Quantum bond vibrations in the dianion of styrene, C₈H₈²⁻

In a Su–Schrieffer–Heeger model without Coulomb terms, 10 π electrons in all, each of spin ½, move on 8 carbon atoms, bonded along 1–2–3–4–5–6–7–8–3. The one-electron matrix h has −t on each of the 8 bonds, and each t is the coordinate of its own untruncated oscillator, with the potential (t − 1)²/κ and the quantum ω. In units of an unstrained bond's hopping, κ = 0.4 and ω = 0.05. Enclose the ground energy E, counted from the free oscillators' zero-point energy.

Bounds are rounded outwards (lower ones down, upper ones up), and both terms of a bond's energy are rounded so as to lower it. The tables' gaps come from the printed numbers.

At t = 1, det(x + h) = (x − 1)(x + 1)(x² − 2)(x⁴ − 5x² + 2). The occupied Hückel levels are −2.136, −1.414, −1.000, −0.662, 0.662, which give −9.100. A Lewis structure that doubles 1–2, 3–8, 4–5, at t = 1.4, gives E ≤ −3·2.4 = −7.2.

At any geometry the electrons' energy is at least −tr|X| + 2μ, with X = h − μ, and tr|X| ≤ tr(A + XA⁻¹X)/2 for every matrix A > 0. That is quadratic in the t's, so H lies above a set of softened harmonic oscillators. For μ = 0 and a diagonal A, each atom adds −A/2. A bond gains −ct², with c the mean of 1/A on its two atoms, and its ground energy is −c/(1 − κc) + (ω/2)(√(1 − κc) − 1).
A = 1.8, as in McClelland's bound, gives E ≥ −8·0.9 − 8(0.7143 + 0.003) = −12.9384. Better, take A = 1.4 on the one atom with one bond, 1.8 on the six atoms with two bonds and 2.2 on the one atom with three bonds:
one bond of type 1–2: c = 40/63, 1 − κc = 47/63, energy −0.8511 − 0.0035
four bonds of type 2–2: c = 5/9, 1 − κc = 7/9, energy −0.7143 − 0.003
three bonds of type 2–3: c = 50/99, 1 − κc = 79/99, energy −0.633 − 0.0027
So E ≥ −(1·1.4 + 6·1.8 + 1·2.2)/2 − 1·0.8546 − 4·0.7173 − 3·0.6357 = −12.8309.

From above, relaxing the bonds to t = 1 + κp, with p the bond order, moves the levels to −2.61, −1.73, −1.31, −0.73, 0.73, at an elastic cost of 1.107. From the unrounded levels, that determinant gives E ≤ −10.201, and mixing in states with one phonon and one electron–hole pair gives E ≤ −10.214 (10 ms). The unrounded levels' HOMO–LUMO gap goes from 0.338 to 0.576. The tables give upper minus lower bound relative to the upper bound's gain over Hückel, here 1.114. The choice A = |X|, with μ at the Fermi level, makes the inequality exact at one geometry. At the relaxed one its diagonal is 1.26, 1.70, 1.99, 1.65, 1.71, 1.68, 1.71, 1.65. The first two rows are worked above, and each later bound is a separate certificate with a full matrix A.
A | E ≥ | gap
a number | −12.9384 | 245%
by number of bonds | −12.8309 | 235%
|X| with every t ≈ 1.23 | −10.502 | 26%
|X| at the relaxed geometry | −10.264 | 4.5%
optimized (20 ms) | −10.262 | 4.3%

At the relaxed geometry the comparison potential touches the true one and is convex, so for classical nuclei that geometry is the global minimum (to 10⁻⁶ in energy). The optimized A leaves frequencies of 0.59, 0.61, 0.65, 0.67, 0.74, 0.74, 0.81, 0.85 times ω. Against the determinant it loses 0.061, 2.3% of that in the potential's minimum and 97.7% in zero-point energy, while the phonon admixture gains 0.013. Uncertified:
bonds | Hückel p | relaxed t | mean t in the lower bound
1–2 | 0.44 | 1.18 | 1.19
2–3 | 0.67 | 1.28 | 1.27
3–4, 3–8 | 0.40 | 1.15 | 1.16
4–5, 7–8 | 0.76 | 1.31 | 1.30
5–6, 6–7 | 0.56 | 1.22 | 1.22

one change | range of relaxed t | E ≥, relaxed A | E ≥, optimized A | E ≤ | gap
ω = 0.03 | as above | −10.239 | −10.239 | −10.209 | 2.7%
ω = 0.3 | as above | −10.572 | −10.529 | −10.263 | 23%
ω = 0.5 | as above | −10.819 | −10.716 | −10.293 | 35%
ω = 1 | as above | −11.435 | −11.126 | −10.348 | 62%
κ = 0.1 | 1.04 to 1.08 | −9.393 | −9.393 | −9.378 | 5.4%
κ = 0.2 | 1.08 to 1.15 | −9.684 | −9.683 | −9.656 | 4.9%
κ = 0.3 | 1.12 to 1.23 | −9.974 | −9.973 | −9.935 | 4.6%
κ = 1.2 | 1.40 to 1.96 | unstable | −12.609 | −12.462 | 4.4%
κ = 1.5 | 1.47 to 2.21 | unstable | −13.544 | −13.312 | 5.5%